Bounds on the lowest ²Σ⁺ and ⁴Σ⁺ levels of LiHeH₂⁴⁺ (line, R = 2.5 bohr)

Three electrons move in the continuum around fixed nuclei: He, Li, H(1) and H(2) lie on a line in that order, with spacing R, where R = 2.5. In atomic units Ĥ = h₁ + h₂ + h₃ + 1/r₁₂ + 1/r₁₃ + 1/r₂₃, with h = −∇²/2 − 2/r_He − 3/r_Li − 1/r_H(1) − 1/r_H(2). Energies omit the nuclear repulsion, 1/2.5 + 3/2.5 + 6/2.5 + 2/5 + 3/5 + 2/7.5 ≈ 5.267. The point group is C∞v, of whose rotations about the z axis only multiples of 45° are used to sort the states. In each of the sectors ²Σ⁺ (totally symmetric) and ⁴Σ⁺, the levels are E₀ ≤ E₁ ≤ …, with each multiplet counted once. Enclose E₀.

Bounds are rounded outwards (lower ones and ρ down, upper ones up). Percentage gaps come from the printed numbers.

The simplest bound unites the centres. With the hydrogen-like g_A = −∇²/2 − 7/r_A, h = (2/7)g_He + (3/7)g_Li + (1/7)g_H(1) + (1/7)g_H(2), so dropping the repulsion and filling each g's shells gives at least −55.125 for doublets (1s² 2s) and −36.75 for quartets (1s 2s 2p). The states of h below −1.14 are counted by the eigenvalues above 1 of its Birman–Schwinger kernel. Expanding that in 2024 Sturmians, with a bound on the rest, shows that eigenvalue number 25 is at most 0.967, so there are only 24: 10×σ + 5×π + 2×δ. Gaussian orbitals |i⟩ approximate those, and 2×π + 4×σ more allow for correlation. Bounds on their residuals prove h ≥ Σ eᵢ|i⟩⟨i| − 1.14(1 − P), where P projects on all 32. These are the main ones used below, with their radius about the centre of charge, their mean inverse distance from each kind of centre (which shows where they sit) and their e:

orbital | √⟨r²⟩ | ⟨1/r_He⟩ | ⟨1/r_Li⟩ | ⟨1/r_H(1)⟩ | ⟨1/r_H(2)⟩ | e
1σ | 0.683 | 0.40 | 3.00 | 0.40 | 0.20 | −5.903
2σ | 2.82 | 1.93 | 0.45 | 0.21 | 0.14 | −3.578
3σ | 1.88 | 0.30 | 0.66 | 0.87 | 0.29 | −2.632
1π | 1.76 | 0.40 | 0.80 | 0.35 | 0.19 | −2.427
4σ | 2.2 | 0.71 | 0.83 | 0.32 | 0.18 | −2.392
5σ | 2.8 | 0.25 | 0.54 | 0.76 | 0.45 | −2.035
6σ | 4.0 | 0.27 | 0.32 | 0.45 | 0.71 | −1.699
1δ | 2.8 | 0.32 | 0.44 | 0.29 | 0.18 | −1.544

Without repulsion a configuration has its bare energy, the sum of its e. Bazley's projection restores part of the repulsion: by Cauchy–Schwarz, 1/r₁₂ is at least the operator that is (Q r₁₂ Q)⁻¹ on a set Q of orbital pairs and 0 elsewhere. One use of it is to split Ĥ into pairs, as half the sum of hᵢ + hⱼ + 2/rᵢⱼ. Each term is then above −8.650 (³Σ⁺) as a triplet and −8.868 (¹Σ⁺) as a singlet. That gives (3/4)(−8.650 − 8.868) ≥ −13.139 for doublets, which have on average 3/2 pairs of each kind, and (3/2)(−8.650) ≥ −12.975 for quartets, whose three pairs are all triplets. With the three projected repulsions kept together, a state with an electron outside P is only known to lie above the other two electrons' bound plus that electron's −1.14. That is a ceiling on the bounds, at −10.236 − 1.14 = −11.376 for doublets and −9.059 − 1.14 = −10.199 for quartets. With all pairs in Q, the sectors with the lowest bounds are:

sector | lowest configuration | bare | configurations | E₀ ≥
²Σ⁺ | (1σ)² 2σ | −5.903 − 5.903 − 3.578 = −15.384 | 1750 | −12.978
²Π | (1σ)² 1π | −5.903 − 5.903 − 2.427 = −14.233 | 2163 | −11.500
²Δ | (1σ)² 1δ | −5.903 − 5.903 − 1.544 = −13.350 | 1284 | ceiling
⁴Σ⁺ | 1σ 2σ 3σ | −5.903 − 3.578 − 2.632 = −12.113 | 714 | −10.950
⁴Π | 1σ 2σ 1π | −5.903 − 3.578 − 2.427 = −11.908 | 1008 | −10.481
⁴Δ | 1σ 2σ 1δ | −5.903 − 3.578 − 1.544 = −11.025 | 576 | ceiling
⁴Σ⁻ | 1σ (1π)² | −5.903 − 2.427 − 2.427 = −10.757 | 476 | ceiling

The next bare energies in ²Σ⁺ are (1σ)² 3σ at −14.438, (1σ)² 4σ at −14.198 and (1σ)² 5σ at −13.841. The next bare energies in ⁴Σ⁺ are 1σ 2σ 4σ at −11.873, 1σ 2σ 5σ at −11.516 and 1σ 2σ 6σ at −11.180. With Q limited to pairs of the lowest orbitals (31 s in all), the ceiling and the first two levels' bounds are:

orbitals | ²Σ⁺ ceiling | E₀ ≥ | E₁ ≥ | ⁴Σ⁺ ceiling | E₀ ≥ | E₁ ≥
2 | −11.574 | −13.202 | −13.067 | −10.218 | −11.711 | −11.471
3 | −11.568 | −13.195 | −12.821 | −10.216 | −11.469 | −11.112
5 | −11.564 | −13.191 | −12.817 | −10.216 | −11.469 | −11.112
7 | −11.526 | −13.141 | −12.087 | −10.208 | −10.974 | −10.768
11 | −11.521 | −13.131 | −12.082 | −10.204 | −10.968 | −10.503
18 | −11.514 | −13.124 | −12.071 | −10.204 | −10.963 | −10.501
24 | −11.508 | −13.116 | −12.064 | −10.203 | −10.961 | −10.499
29 | −11.473 | −13.079 | −12.027 | −10.201 | −10.958 | −10.495
32 | −11.376 | −12.978 | −11.926 | −10.199 | −10.950 | −10.488

For a normalized ψ of K symmetrized correlated Gaussians, λ = ⟨Ĥ⟩ is an upper bound and r = (Ĥ − λ)ψ is the residual. If λ < ρ ≤ E₁, then (Ĥ − E₀)(Ĥ − ρ) ≥ 0, which gives Temple's E₀ ≥ λ − ‖r‖²/(ρ − λ). Even with half its kinetic energy, h is certified to stay above −12.8. So with T the electrons' kinetic energy and any s > 0, Ĥ + c ≥ (T + s)/2 for c = 38.4 + s/2. Dividing the product by Ĥ + c discounts the residual's short wavelengths, and gives the weighted bound E₀ ≥ λ − μ(ρ + c)/(ρ − λ) for a certified μ ≥ 2⟨r|(T + s)⁻¹|r⟩. Both norms are rounded up far enough to cover the rounding of λ.

²Σ⁺ has ρ = −11.926, s = 10 and c = 43.4:

K | λ | ‖r‖² | μ | Temple's bound | weighted bound | seconds
4 | −12.654 | 30.3 | 0.248 | −54.3 | −23.376 | 0.2
8 | −12.767 | 22.8 | 0.0926 | −39.9 | −16.233 | 0.6
16 | −12.802 | 13.2 | 0.0230 | −27.9 | −13.629 | 1.5
32 | −12.812 | 7.09 | 0.00585 | −20.82 | −13.020 | 4.3
64 | −12.8150 | 3.71 | 0.00135 | −16.99 | −12.8628 | 15
128 | −12.8156 | 1.88 | 0.000299 | −14.93 | −12.8262 | 48
256 | −12.81572 | 0.870 | 5.09×10⁻⁵ | −13.794 | −12.81753 | 190

In the last row ρ − λ = 0.88972, so the weighted bound subtracts 5.09×10⁻⁵·31.474/0.88972 ≤ 0.00181.

⁴Σ⁺ has ρ = −10.488, s = 10 and c = 43.4:

K | λ | ‖r‖² | μ | Temple's bound | weighted bound | seconds
4 | −10.737 | 21.6 | 0.206 | −97.5 | −37.966 | 0.2
8 | −10.856 | 15.1 | 0.0797 | −51.9 | −17.984 | 0.5
16 | −10.899 | 11.2 | 0.0397 | −38.2 | −14.079 | 1.2
32 | −10.922 | 8.21 | 0.0172 | −29.9 | −12.227 | 3.7
64 | −10.931 | 4.32 | 0.00533 | −20.69 | −11.327 | 12
128 | −10.9337 | 2.27 | 0.00112 | −16.03 | −11.0165 | 44
256 | −10.9342 | 1.13 | 0.000246 | −13.47 | −10.9524 | 190

In the last row ρ − λ = 0.4462, so the weighted bound subtracts 0.000246·32.912/0.4462 ≤ 0.0182.

Here are the lower bounds together. In brackets is each one's gap to the best upper bound, relative to the ionization energy (the ion's ground energy, from a separate trial function, less this level's upper bound: −10.085 + 12.815 = 2.730 for ²Σ⁺) and the mean electron repulsion (1.071 for ⁴Σ⁺).

method | ²Σ⁺ | ⁴Σ⁺
united centres | −55.125 (1550%) | −36.75 (2410%)
bare | −15.384 (94%) | −12.113 (110%)
pairs | −13.139 (12%) | −12.975 (191%)
Bazley, 32 orbitals | −12.978 (5.9%) | −10.950 (1.5%)
Temple | −13.794 (36%) | −13.47 (237%)
weighted | −12.81753 (0.066%) | −10.9524 (1.7%)
E₀ ∈ | [−12.81753, −12.81572] | [−10.950, −10.9342]

⁴Σ⁺ − ²Σ⁺ is in [1.86572, 1.88333], and the first row whose bound on ⁴Σ⁺ proves that order is "bare". Adding at least 5.266 for the centres puts ²Σ⁺ above −7.552, at least 1.670 above separated ground-state Li⁺ + He⁺ + H⁺ + H⁺ (at most −(3 − 5/16)² − 2 ≤ −9.222, by a screened 1s² trial function). Adding at least 5.266 for the centres puts ⁴Σ⁺ above −5.684, at least 1.316 above separated ground-state Li²⁺ + He⁺ + H + H⁺ (−9/2 − 2 − 1/2 = −7). The lowest doublet is ²Σ⁺, as the same methods give ²Π ≥ −11.500 and at least −11.376 in every other sector. The lowest quartet is ⁴Σ⁺, as the same methods give ⁴Π ≥ −10.481 and at least −10.199 in every other sector. The last trial functions have these means, which are not bounds (Σ runs over the electrons or their pairs, and equivalent centres are averaged):

state | kinetic energy | r₁₂ | Σ1/rᵢⱼ | Σ1/r_He | Σ1/r_Li | Σ1/r_H(1) | Σ1/r_H(2)
²Σ⁺ | 9.299 | 2.03 | 2.382 | 2.800 | 5.786 | 1.006 | 0.535
⁴Σ⁺ | 7.245 | 3.35 | 1.071 | 2.600 | 3.884 | 1.673 | 0.724